The anatomy of a DQG certificate for PCS, (9e, 7o)

The model geometry is linear, with these bond lengths in Å: C–P 1.62; C–S 1.58. H is the Coulomb Hamiltonian of 9 electrons in the 7 natural orbitals of a ²B₁ CASSCF/cc-pVDZ solution, with 14 inner orbitals (10 a₁, 2 b₁, 2 b₂) kept full. This finite model is defined by its integrals in double precision, and its lower bounds say nothing about the continuum.

Orbitals (C2v labels; main atomic weights):
1 (a₁): σ on P; P 3s 57%, P 3p 32%
2 (b₂): π(C–S); S 3p 80%, C 2p 20%
3 (b₂): π(C–P); P 3p 62%, C 2p 30%
4 (b₁): π(C–P, C–S); C 2p 46%, S 3p 40%
5 (b₁): mixed π; P 3p 54%, S 3p 42%
6 (b₂): π*(C–P, C–S); C 2p 49%, P 3p 38%
7 (b₁): π*(C–P, C–S); C 2p 49%, P 3p 32%

The determinant Φ with occupations |2222100⟩ and unpaired spins up lies at −776.0676 hartree. E is H's lowest doublet eigenvalue, in millihartree (mEh) from there, and −E will be called the correlation energy. Which spin and symmetry blocks of the D, Q and G conditions carry the lower bound, and which squares hold its slack?

Energy bounds are rounded outwards (lower ones down, upper ones up). The gaps and percentages that follow come from the printed numbers, except the channels' shares in Φ and Ψ, which are rounded to add up to 100%.

⟨H⟩ is linear in the one- and two-electron density matrices (the moments), so its minimum under conditions that every state obeys is a lower bound, here certified in interval arithmetic. The minimizing moments are called the optimum. With annihilators a, occupations n = a†a and their total N, ⟨B†B⟩ ≥ 0 for any linear combination B of monomials aa (D), a†a† (Q) or a†a (G). For aaa (T1) or a†aa (T2), the three-electron terms cancel in ⟨B†B + BB†⟩ ≥ 0. T2′ is ⟨B†B + CC†⟩ ≥ 0, where C is of type a†aa and B adds single annihilators to it. The moments are averaged over the doublet (Φ's and Ψ's below, too), and obey the sum rules ⟨S²⟩ = 3/4 and ⟨X(N − 9)⟩ = 0 for X = 1 or a†a. So the 9 electrons form 12 singlet and 24 triplet pairs, and the 5 holes 4 and 6. The singlet operators are P(p,q) = (a_p↑a_q↓ + a_q↑a_p↓)/√2, P(p,p) = a_p↑a_p↓ and C(p,q) = (a†_p↑a_q↑ + a†_p↓a_q↓)/√2, and the triplets are represented by R(p,q) = a_p↑a_q↑ and M(p,q) = a†_p↑a_q↓. Each condition thus splits into a singlet and a triplet channel, which are matrices with a row for each operator.

Full CI (140 ²B₁ functions) gives a state Ψ with the leading weights |2222100⟩ 0.886, |2202120⟩ 0.023, |2221101⟩ 0.022, |2220102⟩ 0.012, |2212011⟩ 0.011, |2121210⟩ 0.0083 and occupations 1.990, 1.976, 1.920, 1.915, 1.005, 0.107, 0.087. Another doublet lies only about 2.2 mEh higher, so an optimum may resemble a mixture of states more than Ψ. Ψ proves E ≤ −80.68 and is numerically exact, so a lower bound's gap to that is its own slack. DQG gives E ≥ −106.5 in 0.08 s, a gap of 25.82 mEh, or 32% of the correlation energy.

The multipliers found write H − L = Σ w B†B, with L the bound and w ≥ 0 in mEh, up to the sum rules and the spin average. So in Φ the squares add up to −L = 106.5 mEh. These are the largest, with the leading terms of each normalized B (all such details are uncertified).
block | terms of B that annihilate Φ | its other terms | w | ⟨B†B⟩ in Φ | product
G singlet A₁ | 0.48 C(3,6) − 0.48 C(5,7) + 0.37 C(4,5) + … | 0.34 C(2,2) − 0.29 C(1,1) − 0.20 C(7,5) + 0.18 C(6,3) − 0.18 C(3,3) + … | 629 | 0.068 | 42.8
G singlet A₁ | 0.62 C(4,7) + 0.50 C(2,6) + 0.30 C(3,6) + … | 0.17 C(7,4) + 0.12 C(6,2) − 0.12 C(2,2) − 0.12 C(5,5) + 0.12 C(4,4) + … | 511 | 0.061 | 31.2
Q singlet A₁ | 0.99 P†(1,1) + … | 0.07 P†(6,6) + 0.07 P†(5,7) + 0.06 P†(7,7) | 653 | 0.012 | 7.84
G triplet A₁ | 0.65 M(4,7) + 0.49 M(2,6) + 0.42 M(3,6) + … | 0.11 M(5,5) − 0.11 M(6,3) − 0.10 M(7,4) + 0.06 M(5,4) + 0.06 M(7,5) + … | 154 | 0.031 | 4.77
That is 81% of the sum.

In Ψ they add up to the gap, and the bound would be exact if every B annihilated Ψ. These are the largest there.
block | terms of B that annihilate Φ | its other terms | w | ⟨B†B⟩ in Ψ | product
G singlet A₁ | 0.48 C(3,6) − 0.48 C(5,7) + 0.37 C(4,5) + … | 0.34 C(2,2) − 0.29 C(1,1) − 0.20 C(7,5) + 0.18 C(6,3) − 0.18 C(3,3) + … | 629 | 0.0070 | 4.40
G singlet A₁ | 0.62 C(4,7) + 0.50 C(2,6) + 0.30 C(3,6) + … | 0.17 C(7,4) + 0.12 C(6,2) − 0.12 C(2,2) − 0.12 C(5,5) + 0.12 C(4,4) + … | 511 | 0.0048 | 2.45
G singlet A₂ | 0.52 C(7,6) + 0.39 C(4,3) − 0.35 C(6,7) + … | −0.10 C(5,3) + 0.07 C(5,2) − 0.04 C(7,2) − 0.02 C(6,5) + … | 81.9 | 0.016 | 1.31
Q triplet A₁ | 0.69 R†(4,7) + 0.58 R†(2,6) + 0.28 R†(3,6) + … | 0.04 R†(5,7) | 153 | 0.0076 | 1.16
That is 36% of the sum.

Each channel's share of those two sums, over all its squares before rounding, and the bound without it:
channel | rows | in Φ | in Ψ | E ≥ without it | factor on the gap
D singlet | 28 | 4% | 3% | −107.3 | ×1.03
D triplet | 21 | < 1% | 4% | −106.8 | ×1.01
Q singlet | 28 | 19% | 20% | −136.4 | ×2.16
Q triplet | 21 | 1% | 7% | −109.3 | ×1.11
G singlet | 49 | 71% | 57% | −324 | ×9.42
G triplet | 49 | 5% | 9% | −110.9 | ×1.17

Without the G singlet, the optimum violates G, for example on orbitals 3 [π(C–P)], 5 [mixed π] and 6, 7 [π*(C–P, C–S)]. Take B₁ = a†₆↓a₃↓, B₂ = a†₃↑a₆↑ and B₃ = a†₅↑a₇↑.
rounded mean of | Ψ | optimum
B₁†B₁ = n₃↓(1−n₆↓) = n₃↓ − n₃↓n₆↓ | 0.945 | 0.689
B₂†B₂ = (1−n₃↑)n₆↑ = n₆↑ − n₃↑n₆↑ | 0.038 | 0.115
B₃†B₃ = (1−n₅↑)n₇↑ = n₇↑ − n₅↑n₇↑ | 0.029 | 0.082
B₁†B₂ = a†₃↓a₆↓a†₃↑a₆↑ = a†₃↑a†₃↓a₆↓a₆↑ | −0.152 | −0.267
B₁†B₃ = a†₃↓a₆↓a†₅↑a₇↑ = a†₃↓a†₅↑a₇↑a₆↓ | 0.041 | 0.219
B₂†B₃ = a†₆↑a₃↑a†₅↑a₇↑ = −a†₅↑a†₆↑a₇↑a₃↑ | −0.012 | 0.025
For B = B₁ + 2B₂ − 2B₃, the last column gives ⟨B†B⟩ = 0.689 + 4×0.115 + 4×0.082 − 4×0.267 − 4×0.219 − 8×0.025 = −0.667, against 0.537 in Ψ.

Without the Q singlet, the optimum violates Q, for example on orbital 5 [mixed π]. For B = a†₅↑a†₅↓, B†B = (1−n₅↑)(1−n₅↓) = 1 − n₅↑ − n₅↓ + n₅↑n₅↓ has the mean 0.013 in Ψ, but −0.100 in that optimum.

Without the G triplet, the optimum violates G, for example on orbital 1 [σ on P]. For B = a†₁↑a₁↓, B†B = (1−n₁↑)n₁↓ = n₁↓ − n₁↑n₁↓ has the rounded mean 0.000 in Ψ, but −0.010 in that optimum.

Without the Q triplet, the optimum violates Q, for example on orbitals 2 [π(C–S)], 3 [π(C–P)], 4 [π(C–P, C–S)] and 5 [mixed π]. Take B₁ = a†₃↑a†₅↑ and B₂ = a†₂↑a†₄↑.
rounded mean of | Ψ | optimum
B₁†B₁ = (1−n₃↑)(1−n₅↑) = 1 − n₃↑ − n₅↑ + n₃↑n₅↑ | 0.022 | 0.042
B₂†B₂ = (1−n₂↑)(1−n₄↑) = 1 − n₂↑ − n₄↑ + n₂↑n₄↑ | 0.004 | 0.004
B₁†B₂ = a₅↑a₃↑a†₂↑a†₄↑ = a†₂↑a†₄↑a₅↑a₃↑ | 0.000 | 0.029
In the last column the cross term's size exceeds the Cauchy–Schwarz limit √(0.042×0.004) = 0.013. For B = B₁ − 2B₂, ⟨B†B⟩ = 0.042 + 4×0.004 − 4×0.029 = −0.058, against 0.038 in Ψ.

Without the D singlet, the optimum violates D, for example on orbitals 2 [π(C–S)], 3 [π(C–P)] and 6 [π*(C–P, C–S)]. Take B₁ = a₂↓a₂↑, B₂ = a₃↓a₃↑ and B₃ = a₆↓a₆↑.
rounded mean of | Ψ | optimum
B₁†B₁ = n₂↑n₂↓ | 0.979 | 0.867
B₂†B₂ = n₃↑n₃↓ | 0.946 | 0.607
B₃†B₃ = n₆↑n₆↓ | 0.032 | 0.041
B₁†B₂ = a†₂↑a†₂↓a₃↓a₃↑ | 0.007 | 0.008
B₁†B₃ = a†₂↑a†₂↓a₆↓a₆↑ | −0.044 | −0.088
B₂†B₃ = a†₃↑a†₃↓a₆↓a₆↑ | −0.152 | −0.156
For B = B₁ + 2B₂ + 7B₃, the last column gives ⟨B†B⟩ = 0.867 + 4×0.607 + 49×0.041 + 4×0.008 − 14×0.088 − 28×0.156 = −0.264, against 1.487 in Ψ.

Dropping a single symmetry block of G gives these lower bounds, and factors on the gap.
symmetry | rows | singlet | triplet
A₁ | 19 | −322 (×9.35) | −110.6 (×1.16)
A₂ | 18 | −111.5 (×1.19) | −106.5 (×1.00)
B₁ | 6 | −106.5 (×1.00) | −106.5 (×1.00)
B₂ | 6 | −106.5 (×1.00) | −106.5 (×1.00)

Adding three-index channels to DQG, one at a time:
added | rows | E ≥ | gap closed | seconds
T1 doublet | 112 | −98.52 | 31% | 0.1
T1 quartet | 35 | −100.56 | 23% | 0.1
T2′ doublet | 350 | −83.33 | 90% | 0.6
T2′ quartet | 147 | −99.28 | 28% | 0.2
all four | 644 | −83.31 | 90% | 0.8